Two-sided bounds for a Dirac particle in the cut-off Coulomb potential

In the continuum in two dimensions (ħ = c = 1, unit mass), the radial Dirac equations are G′ + κG/r = (1 + E − V)F and F′ − κF/r = (1 − E + V)G, with V = −2/(r + 3). Bound the lowest level above −1 for κ = −1/2, κ = −3/2 and κ = 1/2. Errors are relative to the binding energy 1 − E.

Bounds are rounded outwards (lower ones down, upper ones up). Errors come from the printed numbers.

Eliminating F shows that Q = ∫[(G′ + κG/r)²/(1 + E − V) + (1 − E + V)G²] dr vanishes on an eigenfunction. Its denominator is positive for E > −1, as V ≤ 0. Completing the square with any guess y(r) for −F/G gives Q ≥ ∫(1 + y²)(L − E)G² dr, where L = V + (1 − y² + y′ − 2κy/r)/(1 + y²). So E ≥ inf L. Since Q falls as E rises, any G with Q < 0 at a trial energy under 1 puts a level below it (Talman's minimax). Averages are taken in G². From a simple start, and with coefficients from convex optimization, each step adds the term that does best and can be rounded and proved in interval arithmetic, with near ties going to the shorter formula. A few of the others, picked by rank, are compared with it, using unrounded and uncertified optima. The tables give L at a few radii, the lower bound's error, and the time to round and prove it. Errors are measured from the middle of a validated node count's interval.

Take κ = −1/2.
1. With y = 0.2, L = V + (0.96 + 0.2/r)/1.04 ≥ 0.605, tightest at r ≈ 1.3.
2. Adding e^(−0.5r) removes 95% of the error. That gain would be 97% as large with r e^(−0.2r) and 40% with 1/(10 + r). With y = 0.286 − 0.272e^(−0.5r), y′ + y/r = 0.286/r + 0.136(r − 2)e^(−0.5r)/r and L ≥ 0.6701, tightest at r ≈ 0.59 and 2.8.
3. Adding r e^(−2r) removes 37% of the error. That gain would be 88% as large with r/√(0.25 + r²) and 34% with r/(0.1 + r). With y = 0.291 − 0.291e^(−0.5r) + 0.04r e^(−2r), y′ + y/r = 0.291/r + 0.1455(r − 2)e^(−0.5r)/r + 0.08(1 − r)e^(−2r) and L ≥ 0.6713, tightest at r ≈ 0.84 and 3.1.
4. Adding r e^(−0.2r) removes 39% of the error. That gain would be 60% as large with r/(0.25 + r²) and 6.9% with r/(0.01 + r²). With y = 0.405 − 0.405e^(−0.5r) + 0.03r e^(−2r) − 0.0534r e^(−0.2r), y′ + y/r = 0.405/r + 0.2025(r − 2)e^(−0.5r)/r + 0.06(1 − r)e^(−2r) + 0.01068(r − 10)e^(−0.2r) and L ≥ 0.6721, tightest at r ≈ 0.80 and 2.9.
A node count gives 0.6733589 < E < 0.6733590.
step | L(0.2) | L(0.95) | L(2.1) | L(3.7) | L(7) | error | time
1 | 1.260 | 0.619 | 0.622 | 0.677 | 0.751 | 21% | 10 ms
2 | 0.6938 | 0.6715 | 0.6712 | 0.6720 | 0.6974 | 1.0% | 0.2 s
3 | 0.6855 | 0.6714 | 0.6726 | 0.6719 | 0.6939 | 0.63% | 0.2 s
4 | 0.6801 | 0.6723 | 0.6727 | 0.6730 | 0.6841 | 0.39% | 0.3 s
G = √r e^(−0.39r) has ⟨V⟩ ≈ −0.392524 and ⟨0.39²/(1.6811 − V)⟩ ≈ 0.073553, whose sum is below −0.3189, so E ≤ 0.6811 (2.4%). G = √r e^(−0.562√(r² + 4)) has ⟨V⟩ ≈ −0.40248362 and ⟨(0.562r/√(4 + r²))²/(1.673444 − V)⟩ ≈ 0.07592679, whose sum is below −0.326556, so E ≤ 0.673444 (0.026%). The Schrödinger equation gives about 0.674075, rest mass included, which these bounds exclude even without the node count.

Take κ = −3/2.
1. With y = 0.2, L = V + (0.96 + 0.6/r)/1.04 ≥ 0.78, tightest at r ≈ 3.5.
2. Adding r/√(25 + r²) removes 93% of the error. That gain would be 98% as large with r e^(−0.1r). With y = 0.065 + 0.204r/√(25 + r²), y′ + 3y/r = 0.195/r + 0.204(100 + 3r²)/(25 + r²)^(3/2) and L ≥ 0.7999, tightest at r ≈ 2.2 and 6.0.
3. Adding r e^(−2r) removes 53% of the error. That gain would be 83% as large with r/(0.25 + r²). With y = 0.065 + 0.2r/√(25 + r²) − 0.115r e^(−2r), y′ + 3y/r = 0.195/r + 0.2(100 + 3r²)/(25 + r²)^(3/2) + 0.23(r − 2)e^(−2r) and L ≥ 0.80066, tightest at r ≈ 1.2 and 5.0.
A node count gives 0.8013253 < E < 0.8013254.
step | L(1) | L(2.6) | L(4.4) | L(6.8) | L(10) | error | time
1 | 1.000 | 0.788 | 0.784 | 0.804 | 0.827 | 11% | 10 ms
2 | 0.8278 | 0.8003 | 0.8006 | 0.8002 | 0.8041 | 0.72% | 0.1 s
3 | 0.80117 | 0.80076 | 0.80073 | 0.80145 | 0.80631 | 0.33% | 0.2 s
G = r^(3/2) e^(−0.4r) has ⟨V⟩ ≈ −0.273640 and ⟨0.4²/(1.8036 − V)⟩ ≈ 0.077142, whose sum is below −0.1964, so E ≤ 0.8036 (1.1%). G = r^(3/2) e^(−0.505√(r² + 9)) has ⟨V⟩ ≈ −0.27865945 and ⟨(0.505r/√(9 + r²))²/(1.801365 − V)⟩ ≈ 0.08002343, whose sum is below −0.198635, so E ≤ 0.801365 (0.020%).

Take κ = 1/2.
1. With y = −0.82/r + 0.17, y′ − y/r = 1.64/r² − 0.17/r and L ≥ 0.768, tightest at r ≈ 3.3.
2. Adding 1/(2 + r) removes 95% of the error. That gain would be 97% as large with r e^(−0.1r). With y = −0.73/r + 0.31 − 0.992/(2 + r), y′ − y/r = 1.46/r² − 0.31/r + 1.984(1 + r)/(r(2 + r)²) and L ≥ 0.7938, tightest at r ≈ 1.4 and 4.4.
3. Adding r/√(100 + r²) removes 87% of the error. That gain would be 94% as large with r e^(−0.05r). With y = −0.79/r + 0.252 − 0.7022/(2 + r) + 0.06518r/√(100 + r²), y′ − y/r = 1.58/r² − 0.252/r + 1.4044(1 + r)/(r(2 + r)²) − 0.06518r²/(100 + r²)^(3/2) and L ≥ 0.79489, tightest at r ≈ 1.1, 3.6 and 8.8.
A node count gives 0.795047 < E < 0.795048.
step | L(0.8) | L(2.4) | L(4.2) | L(6.5) | L(10) | error | time
1 | 0.987 | 0.780 | 0.773 | 0.798 | 0.830 | 13% | 50 ms
2 | 0.8038 | 0.7947 | 0.7939 | 0.7949 | 0.7984 | 0.61% | 0.3 s
3 | 0.79556 | 0.79507 | 0.79492 | 0.79497 | 0.79493 | 0.077% | 0.3 s
G = r^(3/2) e^(−0.42r) has ⟨V⟩ ≈ −0.281050 and ⟨(2/r − 0.42)²/(1.797 − V)⟩ ≈ 0.077961, whose sum is below −0.203, so E ≤ 0.797 (0.95%). G = r^(3/2) e^(−0.53√(r² + 9)) has ⟨V⟩ ≈ −0.2844023 and ⟨(2/r − 0.53r/√(9 + r²))²/(1.79517 − V)⟩ ≈ 0.0795703, whose sum is below −0.20483, so E ≤ 0.79517 (0.060%).

Without the node counts, the best bounds above put E(−3/2) − E(−1/2) between 0.1272 and 0.1293, and E(1/2) − E(−3/2) between −0.00648 and −0.00549, which fixes the sign of this spin–orbit splitting.